Ground state of a quantum tree with six Dirichlet ends

The wires are AB, BC, CD, CE, DF, EG, FH, FI, HJ, BO, DO, EO, HO, IO, IO of length 1. On each, the Hamiltonian is −d²/dx². At an end marked O, ψ = 0. At the vertices A to J, ψ is continuous and its outgoing slopes add up to zero. Bound the lowest level λ₁.

Bounds are rounded outwards (lower ones down, upper ones up), and the tabulated energies are rounded up. Gaps come from the printed bounds.

The total length is 15, and cutting AB, EG or HJ would isolate a part from O, so rearrangement onto an interval with one free end gives λ₁ ≥ π²/900 ≥ 0.0109.

The torsion function w solves −w″ = 1. Its vertex values, named after the vertices, obey Σ(own − neighbour's)/ℓ = Σℓ/2, summed over a vertex's wires, of lengths ℓ:

2A − 2B = 1
−2A + 6B − 2C = 3
−2B + 6C − 2D − 2E = 3
−2C + 6D − 2F = 3
−2C + 6E − 2G = 3
−2D + 6F − 2H − 2I = 3
−2E + 2G = 1
−2F + 6H − 2J = 3
−2F + 6I = 3
−2H + 2J = 1

So (A, B, C, D, E, F, G, H, I, J) = (312, 259, 306, 241, 259, 258, 312, 235, 139, 288)/106.

wire | ℓ | w, with x from the first end | maximum | ∫w | ∫w²
AB | 1 | 156/53 − x²/2 | 2.943 at A | 2.777 | 7.732
BC | 1 | 259/106 + 50x/53 − x²/2 | 2.888 at x = 50/53 | 2.748 | 7.572
CD | 1 | 153/53 − 6x/53 − x²/2 | 2.887 at C | 2.664 | 7.127
CE | 1 | 153/53 + 3x/53 − x²/2 | 2.888 at x = 3/53 | 2.748 | 7.572
DF | 1 | 241/106 + 35x/53 − x²/2 | 2.492 at x = 35/53 | 2.437 | 5.943
EG | 1 | 259/106 + x − x²/2 | 2.943 at G | 2.777 | 7.732
FH | 1 | 129/53 + 15x/53 − x²/2 | 2.474 at x = 15/53 | 2.409 | 5.808
FI | 1 | 129/53 − 33x/53 − x²/2 | 2.434 at F | 1.956 | 3.932
HJ | 1 | 235/106 + x − x²/2 | 2.717 at J | 2.550 | 6.526
BO | 1 | 259/106 − 103x/53 − x²/2 | 2.443 at B | 1.305 | 2.202
DO | 1 | 241/106 − 94x/53 − x²/2 | 2.274 at D | 1.220 | 1.921
EO | 1 | 259/106 − 103x/53 − x²/2 | 2.443 at E | 1.305 | 2.202
HO | 1 | 235/106 − 91x/53 − x²/2 | 2.217 at H | 1.192 | 1.831
IO | 1 | 139/106 − 43x/53 − x²/2 | 1.311 at I | 0.739 | 0.691
IO | 1 | 139/106 − 43x/53 − x²/2 | 1.311 at I | 0.739 | 0.691

For a positive function, the least value of −w″/w is a lower bound (Barta), so λ₁ ≥ 1/max w ≥ 0.3397. As a trial state, w gives λ₁ ≤ ∫w/∫w² ≈ 29.57/69.48, at most 0.4256.

A bound on λ₂ comes from the trace of the Green function. Between vertices it is the inverse R of the conductance matrix, and 212R has the lower triangle

A: 351
B: 139 139
C: 66 66 132
D: 26 26 52 104
E: 33 33 66 26 139
F: 12 12 24 48 12 120
G: 33 33 66 26 139 12 351
H: 6 6 12 24 6 60 6 136
I: 4 4 8 16 4 40 4 20 84
J: 6 6 12 24 6 60 6 136 20 348

Setting ψ = 0 at all vertices lowers no level, and reduces Σ1/λₙ by T = Σℓ(Rᵤᵤ + Rᵤᵥ + Rᵥᵥ)/3 = (629 + 337 + 288 + 337 + 272 + 629 + 316 + 244 + 620 + 139 + 104 + 139 + 136 + 84 + 84)/636 = 2179/318. It leaves the lowest levels π² and π². So 1/λ₁ ≤ T + 1/π², or λ₁ ≥ 0.1438, and 1/λ₂ ≤ T + 2/π² − 1/0.4256, or λ₂ ≥ 0.212. That fails to clear 0.4256.

Grounding one more vertex (ψ = 0 there) gives a lowest level of at most λ₂. The new torsion function peaks at 8/3 for A, 2.612 for B, 27/11 for C, 19/8 for D, 2.612 for E, 27/10 for F, 8/3 for G, 2.846 for H, 121/42 for I and 84/29 for J. With D grounded it has A = 19/8, B = 15/8, C = 7/4, E = 15/8, F = 18/13, G = 19/8, H = 22/13, I = 25/26, J = 57/26 and peaks at A and at G, so Barta gives λ₂ ≥ 0.421.

With more digits, the energy of w is 29.566/69.482 ≈ 0.42552, and its variance is 15/69.482 − 0.42552² ≈ 0.03482. Temple's inequality needs λ₂ above that energy, so 0.421 is of no use with w. Each further step solves −v″ = w and replaces w by v. The table gives its energy and variance, and Temple's bound both with λ₂ ≥ 0.421 and with λ₂ ≥ 0.61, which an exact count of levels proves.

step | upper | variance | lower, with 0.421 | with 0.61 | smaller gap/upper | time so far
1 | 0.4256 | 0.03482 | no bound | 0.2367 | 44% | <1 ms
2 | 0.416327 | 0.000869 | 0.2303 | 0.4118 | 1.1% | 3 ms
3 | 0.414625 | 0.0002679 | 0.3726 | 0.4132 | 0.34% | 5 ms
4 | 0.4139212 | 0.000116596 | 0.39745 | 0.41332 | 0.15% | 7 ms

With the bound on λ₂ at 1.47 times the last energy, this converges slowly. On a wire of length ℓ, a solution of energy k² is fixed by its end values, which allows an exact count. The number of levels below k² is Σ⌊kℓ/π⌋ plus the number of negative Gaussian pivots of the vertex matrix with diagonal Σ cot kℓ and off-diagonals −1/sin kℓ.

Here every kℓ is below π, so only the pivots count.

k | pivots, A to J | count
0.6429 | 1.34, 1.92, 2.56, 2.92, 2.51, 2.90, 0.168, 2.71, 2.08, 0.00037 | 0
0.643 | 1.33, 1.92, 2.56, 2.92, 2.51, 2.90, 0.167, 2.70, 2.08, −0.0029 | 1

The count alone gives 0.41332 ≤ λ₁ ≤ 0.41345.